Which of P, Q, G, T1 and T2 are needed: two C–C σ bonds and two C–H σ bonds of the molecule CCC(F)S with its C1–C2 bond stretched to 1.95 Å

The molecule C₃H₇FS (SMILES CCC(F)S, with its heavy atoms numbered from the left), with its C1–C2 bond stretched from 1.52 to 1.95 Å. Bond lengths in Å: C2–C3 1.52; C1–H7, C2–H10 1.09. We keep 8 electrons in 8 localized RHF/6-31G* orbitals, and freeze the other 42. Filled in the mean field: 1 = σ(C2–C3), 2 = σ(C2–H10), 3 = σ(C1–H7), 4 = σ(C1–C2). Empty: 5 = σ*(C1–C2), 6 = σ*(C2–C3), 7 = σ*(C2–H10), 8 = σ*(C1–H7).

H = Σ h_pq E_pq + ½ Σ (pq|rs)(E_pq E_rs − δ_qr E_ps), where E_pq = a_p†a_q + b_p†b_q, and a and b annihilate up and down electrons. Our bounds are for this finite model, defined by these rounded integrals, with h_pq = h_qp, (pq|rs) = (qp|rs) = (rs|pq) and all others zero. Repulsion integrals under 15 were replaced by their mean field. All energies are in millihartree.
h11 = −3413, h22 = −3268, h33 = −2869, h44 = −3203, h55 = −2820, h66 = −2467, h77 = −2397, h88 = −1986, h12 = −154, h13 = −9, h14 = −89, h15 = 77, h16 = −356, h17 = −54, h23 = 13, h24 = −94, h25 = 50, h26 = −65, h27 = −382, h28 = −15, h34 = −95, h35 = −81, h38 = −226, h45 = 208, h46 = −58, h47 = −20, h48 = −51, h56 = −35, h57 = −30, h58 = −22, h67 = 44, h68 = −15, h78 = 13
(11|11) = 721, (11|22) = 404, (11|33) = 205, (11|44) = 364, (11|55) = 373, (11|66) = 638, (11|77) = 410, (11|88) = 201, (22|22) = 696, (22|33) = 190, (22|44) = 366, (22|55) = 379, (22|66) = 417, (22|77) = 637, (22|88) = 192, (33|33) = 698, (33|44) = 361, (33|55) = 387, (33|66) = 203, (33|77) = 192, (33|88) = 637, (44|44) = 552, (44|55) = 530, (44|66) = 370, (44|77) = 369, (44|88) = 360, (55|55) = 551, (55|66) = 383, (55|77) = 384, (55|88) = 387, (66|66) = 620, (66|77) = 423, (66|88) = 200, (77|77) = 636, (77|88) = 193, (88|88) = 635
(12|12) = 15, (14|14) = 15, (15|15) = 17, (16|16) = 151, (17|17) = 17, (24|24) = 15, (25|25) = 19, (26|26) = 20, (27|27) = 156, (34|34) = 15, (35|35) = 21, (38|38) = 155, (45|45) = 155, (46|46) = 16, (47|47) = 16, (56|56) = 20, (57|57) = 19, (58|58) = 20, (67|67) = 22
(11|12) = 16, (11|26) = 33, (11|27) = 91, (11|35) = 15, (11|38) = 17, (11|45) = −109, (11|46) = 29, (11|47) = −16, (11|57) = 24, (22|12) = 22, (22|16) = 89, (22|17) = 27, (22|28) = 15, (22|38) = 24, (22|45) = −111, (22|47) = 26, (22|56) = 25, (33|15) = −15, (33|16) = 17, (33|27) = 24, (33|45) = 109, (33|48) = 26, (44|14) = 21, (44|15) = −24, (44|16) = 72, (44|24) = 22, (44|25) = −25, (44|27) = 76, (44|34) = 23, (44|35) = 26, (44|38) = 72, (44|67) = −19, (55|14) = 15, (55|15) = −19, (55|16) = 83, (55|24) = 17, (55|25) = −20, (55|27) = 86, (55|34) = 17, (55|35) = 20, (55|38) = 87, (55|67) = −16, (66|26) = 23, (66|27) = 99, (66|35) = 15, (66|38) = 18, (66|45) = −115, (66|46) = 20, (66|57) = 18, (77|12) = 15, (77|16) = 95, (77|17) = 19, (77|38) = 23, (77|45) = −115, (77|47) = 19, (77|56) = 19, (88|15) = −15, (88|16) = 18, (88|27) = 23, (88|38) = −16, (88|45) = 111, (88|48) = 19
(14|15) = −15, (15|56) = 15, (16|27) = 40, (16|45) = −41, (17|67) = 17, (24|25) = −16, (25|57) = 16, (26|67) = 18, (27|45) = −43, (34|35) = 16, (35|58) = 17, (38|45) = 40, (46|56) = −16, (47|57) = −16, (48|58) = 15

We want the energy E of the lowest singlet to within 1.5. In which order should the standard conditions be added, and which make others redundant? The variational 2-RDM (two-electron reduced density matrix) lower bound, or bootstrap, is a semidefinite program. Its unknowns are the one- and two-body moments (expectation values), and it minimizes ⟨H⟩ under conditions that the true state meets. The moments that it finds, the minimizer, need not be those of any state. They can be taken real, and averaged over spin rotations. They obey the sum rules ⟨N⟩ = 8, ⟨E_pq N⟩ = 8⟨E_pq⟩ and ⟨S²⟩ = 0, with ⟨b_p†a_q S₊⟩ = 0 since S₊ = Σ a_p†b_p annihilates a singlet. The usual conditions are ⟨O†O⟩ ≥ 0 for every O that removes two electrons (the P condition), adds two (Q) or moves one (G), and each splits into a singlet and a triplet block by the spin of O. We start with G alone. We leave aside doublet T2, which is by far the largest block. At each step we try several further conditions, and keep the cheapest that meets the target, or else the cheapest that gains at least two thirds as much as the best.

For orbital 1, say, α1 = a1†a1, β1 = b1†b1, α1′ = 1 − α1, n1 = E11, m1 = 2 − n1, S1 is its spin, and z1, s1 and d1 project on zero, single and double occupation. A configuration lists the number of electrons in each orbital. The upper bound comes from a truncated configuration-interaction (CI) trial state, here multireference CISD (up to two electrons moved from 22220000 or 22202000), at −15473.772. Its main configurations, with their weights rounded down, are 22220000 95.1%, 22202000 2.2%, 22020002 0.70%, 20220020 0.69%, 02220200 0.57%, 22111001 0.13%. We build several such states with the help of full CI, which is affordable here, and pick one with a small error. Full CI also guides the search, by showing how much is left to gain. Numbers are computed in floating point unless they are called proved. Proved bounds are rounded outwards. Unproved energies and gains can be off by 1 in their last digit, as we round them so that they add up. Working uses the printed numbers, an expectation value given without working uses the unrounded moments, and a 0 may be a small number rounded.

Step 1. G alone gives −15496.087, which leaves a gap of 22.315. We show a few of the moments, rounded, in units of 10⁻⁴. We mostly pick ones that differ a lot from the trial state's, or that a test below depends on.
moment | meaning | trial state | minimizer
z4 | σ(C1–C2) empty | 234 | 254
m2m4 | holes in σ(C2–H10) times holes in σ(C1–C2) | 24 | 431
m2n5 | holes in σ(C2–H10) times electrons in σ*(C1–C2) | 28 | 457
m4n5 | holes in σ(C1–C2) times electrons in σ*(C1–C2) | 976 | 1116
E61² | a pair from σ(C2–C3) to σ*(C2–C3) | −1518 | −2117
E71² | a pair from σ(C2–C3) to σ*(C2–H10) | −111 | −1844
E72² | a pair from σ(C2–H10) to σ*(C2–H10) | −1674 | −2255
Against the trial state, the minimizer changes the terms of H that move no electrons by +25.20. Among the others, it saves most on moving a pair from σ(C2–H10) to σ*(C2–H10) (−9.05), then a pair from σ(C2–C3) to σ*(C2–C3) (−9.05), then a pair from σ(C1–H7) to σ*(C1–H7) (−5.10).
With K = n5 + n6 + n7 + n8 electrons excited, ⟨K(K − 1)⟩/⟨K⟩ would be 1 for double excitations alone. It is 1.05 in the trial state and 3.78 in the minimizer, whose excitations come in larger bunches.

To find the numbered tests, we scan thousands of simple inequalities at the minimizer, and pick a few that it breaks, favouring short ones with a large estimated gain.

(1) This tests the amplitude for moving a pair from σ(C2–H10) to σ*(C2–H10) with the P operators u = a7b7, v = a2b2 and w = a1b1.
⟨u†u⟩ = ⟨α7β7⟩ = 124
⟨v†v⟩ = ⟨α2β2⟩ = ⟨1 − α2′ − β2′ + α2′β2′⟩ = 10000 − 147 − 147 + 135 = 9841
⟨w†w⟩ = ⟨α1β1⟩ = ⟨1 − α1′ − β1′ + α1′β1′⟩ = 10000 − 121 − 121 + 109 = 9867
⟨u†v⟩ = ⟨a7†b7†b2a2⟩ = −1127
⟨u†w⟩ = ⟨a7†b7†b1a1⟩ = −922
⟨v†w⟩ = ⟨a2†b2†b1a1⟩ = 18
For O = 16u + 2v + w, ⟨O†O⟩ = 256(124) + 4(9841) + 9867 + 64(−1127) + 32(−922) + 4(18) = −20585, which is impossible. The trial state gives 13004.

(2) X = n5 − m4, the electrons in σ(C1–C2) and σ*(C1–C2) less 2, takes integer values, so X² ≥ X.
⟨X⟩ = ⟨n5 − m4⟩ = 611 − 541 = 70
⟨X²⟩ = ⟨m4 + n5 + 2 z4 + 2 d5 − 2 m4n5⟩ = 541 + 611 + 2(254) + 2(293) − 2(1116) = 14
⟨½X(X − 1)⟩ = ½(14) − ½(70) = −28, which is impossible. The trial state gives 5.1.

Erdahl's T1 condition is ⟨O†O + OO†⟩ ≥ 0 for any sum O of products of three annihilators. The three-body terms cancel. T2 is like T1, but for products of a creator followed by two annihilators. Doublet or quartet limits O to that spin.
A condition's cost is its number of Lagrange multipliers: one for an equation or inequality, and r(r + 1)/2 for each spin block with r rows, which makes 6304 for P, Q and G. Its least eigenvalue is that of its matrix at the current minimizer, in the moments' units, with a row for each distinct product of operators. Its gain is the rise in the bound when we add it and solve again.
condition | cost | least eigenvalue | gain
singlet P | 666 | −790 | 14.422
triplet P | 406 | −25 | 0.361
singlet Q | 666 | −796 | 14.228
triplet Q | 406 | −16 | 0.361
doublet T1 | 14196 | −806 | 19.304
quartet T1 | 1596 | −35 | 0.276
quartet T2 | 25200 | −233 | 18.229
We keep singlet P, and the gap falls to 7.893.

Step 2. The unit is now 10⁻⁵.
moment | meaning | trial state | minimizer
d8 | σ*(C1–H7) doubly occupied | 730 | 815
m3m4 | holes in σ(C1–H7) times holes in σ(C1–C2) | 238 | 2414
m3n5 | holes in σ(C1–H7) times electrons in σ*(C1–C2) | 288 | 2778
m3n8 | holes in σ(C1–H7) times electrons in σ*(C1–H7) | 3053 | 3441
E61² | a pair from σ(C2–C3) to σ*(C2–C3) | −15183 | −16652
⟨K(K − 1)⟩/⟨K⟩ is 2.35, against 1.05 in the trial state.

(3) This tests the spins and occupations of σ(C1–H7) and σ*(C1–H7) with the P operators u = a3b8 and v = b3a8.
⟨u†u⟩ = ⟨α3β8⟩ = ⟨β8 − α3′β8⟩ = 852 − 814 = 38
⟨v†v⟩ = ⟨β3α8⟩ = ⟨α8 − β3′α8⟩ = 852 − 814 = 38
⟨u†v⟩ = ⟨−a3†b8†b3a8⟩ = −93
For O = u + v, ⟨O†O⟩ = 38 + 38 + 2(−93) = −110, which is impossible. The trial state gives 3.5.

(4) X = β3′ + α8 − β8 takes integer values, so X(X − 1) ≥ 0.
⟨½X(X − 1)⟩ = ⟨β8 + β3′α8 − β3′β8 − α8β8⟩ = 852 + 814 − 907 − 815 = −56, which is impossible. The trial state gives 0.6.

condition | cost | least eigenvalue | gain
triplet P | 406 | −119 | 0.244
singlet Q | 666 | −2591 | 3.227
triplet Q | 406 | −179 | 0.206
doublet T1 | 14196 | −2469 | 5.798
quartet T1 | 1596 | −236 | 0.352
quartet T2 | 25200 | −1571 | 5.323
We keep doublet T1, and the gap falls to 2.095.

Step 3.
moment | meaning | trial state | minimizer
d6 | σ*(C2–C3) doubly occupied | 611 | 710
m2m3 | holes in σ(C2–H10) times holes in σ(C1–H7) | 2 | 1539
m2n8 | holes in σ(C2–H10) times electrons in σ*(C1–H7) | 2 | 1469
m3n7 | holes in σ(C1–H7) times electrons in σ*(C2–H10) | 2 | 1384
E72² | a pair from σ(C2–H10) to σ*(C2–H10) | −16743 | −17537
⟨K(K − 1)⟩/⟨K⟩ is 1.58, against 1.05 in the trial state.

(5) The spin of σ(C2–C3) can couple to σ*(C2–C3) only while that holds one electron, and S1·S6 is −¾ in a singlet and ¼ in a triplet. So S1·S6 ≥ −¾ s6.
⟨¾ s6 + S1·S6⟩ = ¾(221) + (−172) = −6.25, which is impossible. The trial state gives 1.4.

(6) This tests the amplitude for moving an electron from σ*(C2–C3) to σ*(C2–H10) with the T1 operators u = a3a5a8, v = a3a6a8 and w = a3a7a8, writing (u,v) for ⟨u†v + vu†⟩.
(u,u) = ⟨α3α5α8 + α3′α5′α8′⟩ = ⟨α3′ − α3′α5 − α3′α8 + α5α8⟩ = 897 − 220 − 863 + 190 = 4
(v,v) = ⟨α3α6α8 + α3′α6′α8′⟩ = ⟨α3′ − α3′α6 − α3′α8 + α6α8⟩ = 897 − 65 − 863 + 57 = 26
(w,w) = ⟨α3α7α8 + α3′α7′α8′⟩ = ⟨α3′ − α3′α7 − α3′α8 + α7α8⟩ = 897 − 344 − 863 + 341 = 31
(u,v) = ⟨−a6†a5α3′ + a6†a5α8⟩ = −(−10) + 14 = 24
(u,w) = ⟨−a7†a5α3′ + a7†a5α8⟩ = −(−17) + 10 = 27
(v,w) = ⟨−a7†a6α3′ + a7†a6α8⟩ = −15 + (−39) = −54
For O = u − v − w, (O,O) = 4 + 26 + 31 − 2(24) − 2(27) + 2(−54) = −149, which is impossible. The trial state gives 33.

condition | cost | least eigenvalue | gain
triplet P | 406 | −2.5 | 0.002
singlet Q | 666 | −158 | 0.276
triplet Q | 406 | −28 | 0.020
quartet T1 | 1596 | −59 | 0.133
quartet T2 | 25200 | −52 | 0.228
The last addition has cut the gain of triplet P from 0.244 to 0.002. We keep singlet Q, and the gap falls to 1.819.

Step 4.
moment | meaning | trial state | minimizer
m2m3 | holes in σ(C2–H10) times holes in σ(C1–H7) | 2 | 1504
m2n8 | holes in σ(C2–H10) times electrons in σ*(C1–H7) | 2 | 1469
m3n8 | holes in σ(C1–H7) times electrons in σ*(C1–H7) | 3053 | 3271
n7n8 | electrons in σ*(C2–H10) times electrons in σ*(C1–H7) | 1 | 1408
E61² | a pair from σ(C2–C3) to σ*(C2–C3) | −15183 | −15969
Against the trial state, the minimizer changes the terms of H that move no electrons by +4.54. Among the others, it saves most on moving a pair from σ(C2–C3) to σ*(C2–C3) (−1.19), then a pair from σ(C2–H10) to σ*(C2–H10) (−1.15), then a pair from σ(C1–H7) to σ*(C1–H7) (−1.05).
⟨K(K − 1)⟩/⟨K⟩ is 1.53, against 1.05 in the trial state.

(7) This tests the amplitude for moving an electron from σ*(C2–C3) to σ*(C2–H10) with the T2 operators u = a6†a3a8 and v = a7†a3a8.
(u,u) = ⟨α3α6′α8 + α3′α6α8′⟩ = ⟨α8 + α3′α6 − α3′α8 − α6α8⟩ = 862 + 35 − 858 − 35 = 4
(v,v) = ⟨α3α7′α8 + α3′α7α8′⟩ = ⟨α8 + α3′α7 − α3′α8 − α7α8⟩ = 862 + 356 − 858 − 355 = 5
(u,v) = ⟨a7†a6α3′ − a7†a6α8⟩ = 9 − (−35) = 44
For O = u − v, (O,O) = 4 + 5 − 2(44) = −79, which is impossible. The trial state gives 3.8.

condition | cost | least eigenvalue | gain
triplet P | 406 | 0.25 | 0.000
triplet Q | 406 | −11 | 0.002
quartet T1 | 1596 | −57 | 0.129
quartet T2 | 25200 | −45 | 0.157
We keep quartet T1, and the gap falls to 1.690.

Step 5. The unit is now 10⁻⁴.
moment | meaning | trial state | minimizer
m2m3 | holes in σ(C2–H10) times holes in σ(C1–H7) | 0 | 158
m2n8 | holes in σ(C2–H10) times electrons in σ*(C1–H7) | 0 | 155
m3n7 | holes in σ(C1–H7) times electrons in σ*(C2–H10) | 0 | 153
E61² | a pair from σ(C2–C3) to σ*(C2–C3) | −1518 | −1593
E72² | a pair from σ(C2–H10) to σ*(C2–H10) | −1674 | −1745
⟨K(K − 1)⟩/⟨K⟩ is 1.55, against 1.05 in the trial state.

condition | cost | least eigenvalue | gain
triplet P | 406 | −0.07 | 0.001
triplet Q | 406 | −0.77 | 0.001
quartet T2 | 25200 | −2.1 | 0.065
We keep quartet T2, and the gap falls to 1.625.

We stop here, at our limit of five steps.

The bound falls short of the target.

T2′ extends T2 by letting each of its two squares add its own single annihilators, on any of the same orbitals, to O.
We are left with singlet G, triplet G, singlet P, doublet T1, singlet Q, quartet T1 and quartet T2, which cost 46484 and leave 1.625. For comparison, P, Q and G leave 4.249, and all nine blocks leave 1.622. Adding all of T2′ to those, at a cost of 164856, would leave 1.030.

For the conditions that we kept, the Lagrange multipliers write H as a constant plus terms with nonnegative expectation values (a sum-of-squares certificate, too long to print). Rounding them and the trial state, checking in exact arithmetic and rounding the result outwards proves −15475.397 ≤ E ≤ −15473.771.
Evaluating the certificate in the trial state shows where the remaining gap is, rounded so as to add up: 1.052 in singlet G, 0.112 in triplet G, 0.115 in singlet P, 0.090 in doublet T1, 0.143 in singlet Q, 0.015 in quartet T1 and 0.098 in quartet T2. Full CI gives −15474.721, so 0.949 of the gap is the trial state's own error.